³⁹K in the s1/2–d3/2–f7/2 shell model with pairing and quadrupole forces

³⁹K is modelled as five protons and six neutrons outside an inert ²⁸Si core, in the finite basis of the orbits 1s1/2, 0d3/2 and 0f7/2 at ε = 0, 1.3 and 3.6 MeV. They interact only through isovector pairing of time-reversed states, with G = 0.6 MeV (so that a J = 0 pair in one orbit gains (j + ½)G), and the force −0.12 MeV·(r₁r₂/b²)² P₂(cos θ₁₂) between distinct nucleons, for oscillator orbitals of length b. Bound the ground-state energy E, the lowest of 472,669 levels.

Bounds are rounded outwards (lower ones down, upper ones up). Gaps come from the printed numbers, and each set of other percentages is rounded to sum to 100%, counting any unlisted rest.

Some diagonal elements of the interaction V, in MeV:
d3/2–d3/2, J = 0…3: −1.49, −0.06, 0.18, −0.06
d3/2–f7/2, J = 2…5: −0.27, 0.09, 0.23, −0.13 (T = 0) and −0.27, 0.09, 0.23, −0.13 (T = 1)
f7/2–f7/2, J = 0…7: −2.98, −0.47, −0.27, −0.03, 0.19, 0.30, 0.19, −0.27
Between J = 0 pairs in s1/2, d3/2, f7/2, V ≈ [−0.60, −1.19, −1.20; −1.19, −1.49, −1.70; −1.20, −1.70, −2.98].

Average over all determinants of protons (s1/2)² (d3/2)³, neutrons (s1/2)² (d3/2)⁴. Pair counts times means of the unrounded V, isospin 0 then 1, are 3·0 + 3·(−0.600) for s1/2–s1/2, 7·(−0.120) + 21·0.120 for s1/2–d3/2 and 7.5·(−0.059) + 13.5·(−0.102) for d3/2–d3/2. With Σε = 9.1, this centroid gives E ≤ 7.17.

H is the sum over 55 pairs of V + (ε₁ + ε₂)/10, whose lowest eigenvalues, with their (J, T), are at least −4.281 (0⁺, 1), −0.346 (1⁺, 0), −0.133 (0⁺, 1) and −0.017 (1⁺, 0). So E ≥ 55·(−4.281) ≥ −235.46. By Sasaki's bound one pair state holds at most (11 − 1)/2 = 5 pairs, so filling the multiplets gives E ≥ 15·(−4.281) + 15·(−0.346) + 15·(−0.133) + 10·(−0.017) ≥ −71.57.

Minimizing ⟨H⟩ over two-body density matrices that obey necessary conditions gives a lower bound. Coupled to good angular momentum, the matrix has 47 entries, with ⟨T²⟩ ≥ 3/4. D, Q and G require ⟨O†O⟩ ≥ 0 for O = aa, a†a† and a†a, and T1 and T2 require ⟨O†O + OO†⟩ ≥ 0 for a†a†a† and a†a†a, in blocks labelled by the rank, parity and isospin of O. Where a row's optimum clearly violates a block not yet imposed, one is named.
conditions | blocks, largest size | E ≥ | gap | violated eigenvalue | time
D | 18, 4 | −235.45 | 5073% | G(1⁺, 0): −4.3 | 20 ms
DQ | 36, 4 | −235.45 | 5073% | G(1⁺, 0): −4.3 | 30 ms
DG | 42, 5 | −5.13 | 162% | Q(1⁺, 0): −0.0034 | 30 ms
DQG | 60, 5 | −5.13 | 162% | T2(1/2⁺, 1/2): −0.19 | 60 ms
+T1 | 93, 13 | −4.11 | 141% | T2(3/2⁺, 1/2): −0.14 | 0.1 s
+T2 | 132, 38 | −0.70 | 68% | – | 0.4 s
From above, Hartree–Fock (0.1 s) gives 7.17 and diagonalization in the better parity sector (236,360 states, 21 s) gives 2.48. So −0.70 ≤ E ≤ 2.48 MeV, with the lower bound from the +T2 row, whose own certificate isn't printed. Gaps to that upper bound are shares of 4.69 MeV, the trial state's gain below the centroid.

In the trial state, the DQG certificate's squares make up its gap of 7.61 MeV (G 66%, D 34%, Q under 1%). Of its 24 G blocks, these matter most. Listed, from unrounded values, are the lowest eigenvalue at the DQ optimum, the MeV lost if the block is dropped, its squares' value in the trial state, and the main transitions in its leading square.
block | eigenvalue | loss | value | transitions
(1⁺, 0) | −4.25 | 5.5 | 0.66 | 80% f7/2→f7/2, 10% d3/2→s1/2, 7% s1/2→d3/2
(3⁻, 0) | −3.67 | 1.9 | 0.39 | 62% f7/2→s1/2, 30% f7/2→d3/2, 6% s1/2→f7/2
(4⁻, 0) | −3.67 | 1.8 | 0.49 | 74% f7/2→s1/2, 13% s1/2→f7/2, 11% f7/2→d3/2
(3⁺, 0) | −3.89 | 1.7 | 0.55 | 96% f7/2→f7/2, 4% d3/2→d3/2
(5⁻, 0) | −3.52 | 1.0 | 0.38 | 77% f7/2→d3/2, 23% d3/2→f7/2
(2⁻, 0) | −3.52 | 0.99 | 0.16 | 86% f7/2→d3/2, 14% d3/2→f7/2
(7⁺, 0) | −3.18 | 0.78 | 0.03 | 100% f7/2→f7/2
(2⁺, 0) | −4.07 | 0.76 | 0.17 | 68% d3/2→s1/2, 30% s1/2→d3/2

The orbits' occupations (uncertified), and the number of pairs in the fullest J = 0 isotriplet, with I the total spin:
optimum | s1/2 | d3/2 | f7/2 | pairs | ⟨I²⟩
DQ | 1.89 | 3.46 | 5.65 | 55.00 | −930.3
DQG | 2.61 | 3.87 | 4.51 | 4.23 | 0.0
+T1 | 2.88 | 3.89 | 4.23 | 4.15 | 0.0
+T2 | 3.27 | 4.53 | 3.20 | 3.77 | 1.5
Hartree–Fock | 4.00 | 7.00 | 0 | 3.00 | 3.8
diagonalization | 3.46 | 4.97 | 2.57 | 3.35 | 3.8

With ⟨H⟩ ≤ 2.48 added, the last rung proves that the lowest state has, on average, 1.23 to 4.00 nucleons in s1/2, 2.03 to 7.11 in d3/2 and 0.56 to 5.76 in f7/2.